Lowest energy at 8 flux quanta per cell in a hexagonal lattice with plane group p6

A spinless charge in the infinite plane has H = (−i∇ − A)² + V, with

V = −0.05 C₁ + 0.05 C₂ + 0.05 C₃
C₁ = cos x + cos y + cos(x − y)
C₂ = cos 2x + cos 2y + cos(2x − 2y)
C₃ = cos(3x − 2y) + cos(2x + y) + cos(x − 3y)

The coordinates are the phases bᵢ·r of the cell's reciprocal basis, so ∇² = ∂x² + ∂x∂y + ∂y², with energies in units of ħ²b₁²/2m. Reciprocal vectors G = (h, j) have integer entries, and |G|² = h² + hj + j². Lengths are in units of 1/b₁. The field B = curl A is uniform, and B times the cell's area is 2π × 8. Bound the bottom E₀ of the spectrum.

Bounds are rounded outwards (lower ones down, upper ones up) unless marked ≈, and the factors exp(−X/2) and √(1 − exp(−X)) below are rounded up. Percentages come from the printed numbers.

The cell's area is 4π²/√0.75, so B ≈ 1.102658, and without V the Landau levels are (2n + 1)B. Term by term V ≥ −(0.05×3 + 0.05×3 + 0.05×3) = −0.45, and subdividing the cell proves V ≥ v = −0.191. Hence E₀ ≥ B + v ≥ 0.9116. By the diamagnetic inequality, E₀ is also at least its value with no field, which plane waves put above −0.0054. To mix the two, let K = (−i∇ − A)² ≥ B and write H = 0.9K + (0.1K + V). The bracket is at least the bottom of −0.1∇² + V, which plane waves put above −0.0486. So E₀ ≥ 0.9B − 0.0486 ≥ 0.9437, better than either.

Let P project on the lowest Landau level. It turns a wave exp(iG·r) into exp(−X/2) times a unitary, with X = |G|²/2B. These are the waves of V and V²:

wave | G² | sum of coefficients' sizes ≤ | X | exp(−X/2) ≤
C₁ | 1 | 3 | 0.4534 | 0.798
C₂ | 4 | 3 | 1.814 | 0.404
C₃ | 7 | 3 | 3.174 | 0.205
C₄ = cos(2x − y) + cos(x − 2y) + cos(x + y) | 3 | 3 | 1.36 | 0.507
C₅ = cos(3x − y) + cos(2x − 3y) + cos(x + 2y) | 7 | 3 | 3.17 | 0.205
C₆ = cos 3x + cos 3y + cos(3x − 3y) | 9 | 3 | 4.081 | 0.130
C₈ = cos(4x − y) + cos(3x − 4y) + cos(x + 3y) | 13 | 3 | 5.89 | 0.053
C₉ = cos(4x − 3y) + cos(3x + y) + cos(x − 4y) | 13 | 3 | 5.89 | 0.053
C₁₀ = cos 4x + cos 4y + cos(4x − 4y) | 16 | 3 | 7.26 | 0.027
C₁₁ = cos(5x − 2y) + cos(3x − 5y) + cos(2x + 3y) | 19 | 3 | 8.62 | 0.014
C₁₂ = cos(5x − y) + cos(4x − 5y) + cos(x + 4y) | 21 | 3 | 9.52 | 0.009
C₁₃ = cos(5x − 4y) + cos(4x + y) + cos(x − 5y) | 21 | 3 | 9.52 | 0.009
C₁₄ = cos(6x − 4y) + cos(4x + 2y) + cos(2x − 6y) | 28 | 3 | 12.7 | 0.002

So ‖PVP‖ ≤ 0.15×0.798 + 0.15×0.404 + 0.15×0.205 = 0.21105. Each wave leaks out of the level with amplitude √(1 − exp(−X)), so the squared coupling to higher levels is at most (0.15×0.604 + 0.15×0.915 + 0.15×0.979)² ≤ 0.1405. It's also at most ‖PV²P‖, and
V² = 0.01125 + 0.0025 C₁ + 0.00125 C₂ − 0.0025 C₄ − 0.005 C₅ − 0.0025 C₆ + 0.0025 C₈ − 0.0025 C₉ + 0.00125 C₁₀ + 0.0025 C₁₁ + 0.0025 C₁₂ + 0.0025 C₁₃ + 0.00125 C₁₄
makes that at most 0.01125 + 0.0075×0.798 + 0.00375×0.404 + 0.0075×0.507 + 0.015×0.205 + 0.0075×0.13 + 0.0075×0.053 + 0.0075×0.053 + 0.00375×0.027 + 0.0075×0.014 + 0.0075×0.009 + 0.0075×0.009 + 0.00375×0.002 ≤ 0.0278. The two blocks of H are at least B − 0.21105 ≥ 0.89160 and 3B + v ≥ 3.11697. The 2×2 matrix with that diagonal and squared coupling 0.0278 gives E₀ ≥ 0.8791, which is no improvement. From above, the level's Gaussian state damps each wave by exp(−X). Centred at (1/6, 1/3)π, where C₁ ≈ 2.232, C₂ ≈ 0.500 and C₃ ≈ −0.500, it gives E₀ ≤ 1.0348.

The unitaries for (1, 0) and (0, 1) commute up to exp(±2πi × 1/8), so they reduce to 8×8 clock and shift matrices, times phases exp(iθ₁) and exp(iθ₂). Now let P keep N levels. At each θ, Ritz's method gives an upper bound. Any E < (2N + 1)B + v is a lower one if no eigenvalue falls below it on subtracting [PV²P − (PVP)²]/[(2N + 1)B + v − E] (Schur). The best state's energy is stationary in θ, so a grid of half-spacing δ misses it by at most ½Σ|V(G)|(|h| + |j|)²δ² ≈ 2.00δ², an allowance that the lower bounds include.

N | (2N + 1)B + v | E₀ ≥ | E₀ ≤ | width/(B − E₀) | allowance for θ | time
1 | 3.12 | 1.0118 | 1.0157 | 4.4% | 0.00011 | 1.2 s
2 | 5.32 | 1.0131 | 1.0144 | 1.5% | 0.00011 | 1.7 s
4 | 9.73 | 1.01362 | 1.01409 | 0.53% | 0.00011 | 4.9 s
8 | 18.55 | 1.01367 | 1.01379 | 0.14% | 0.00011 | 19 s

So 1.01367 ≤ E₀ ≤ 1.01379, and the lattice lowers the energy by between 0.08886 and 0.08899. The table's percentages take B − E₀ as 0.08886. The lowest level's upper bound alone finds 98% of the proved 0.08886. At other fields:

flux quanta | B | E₀ | B − E₀
0 | 0 | [−0.0054, −0.0053] | [0.0053, 0.0054]
4 | 0.55133 | [0.4904, 0.4910] | [0.0603, 0.0610]
8 | 1.102658 | [1.01367, 1.01379] | [0.08886, 0.08899]
16 | 2.20532 | [2.0826, 2.0830] | [0.1223, 0.1228]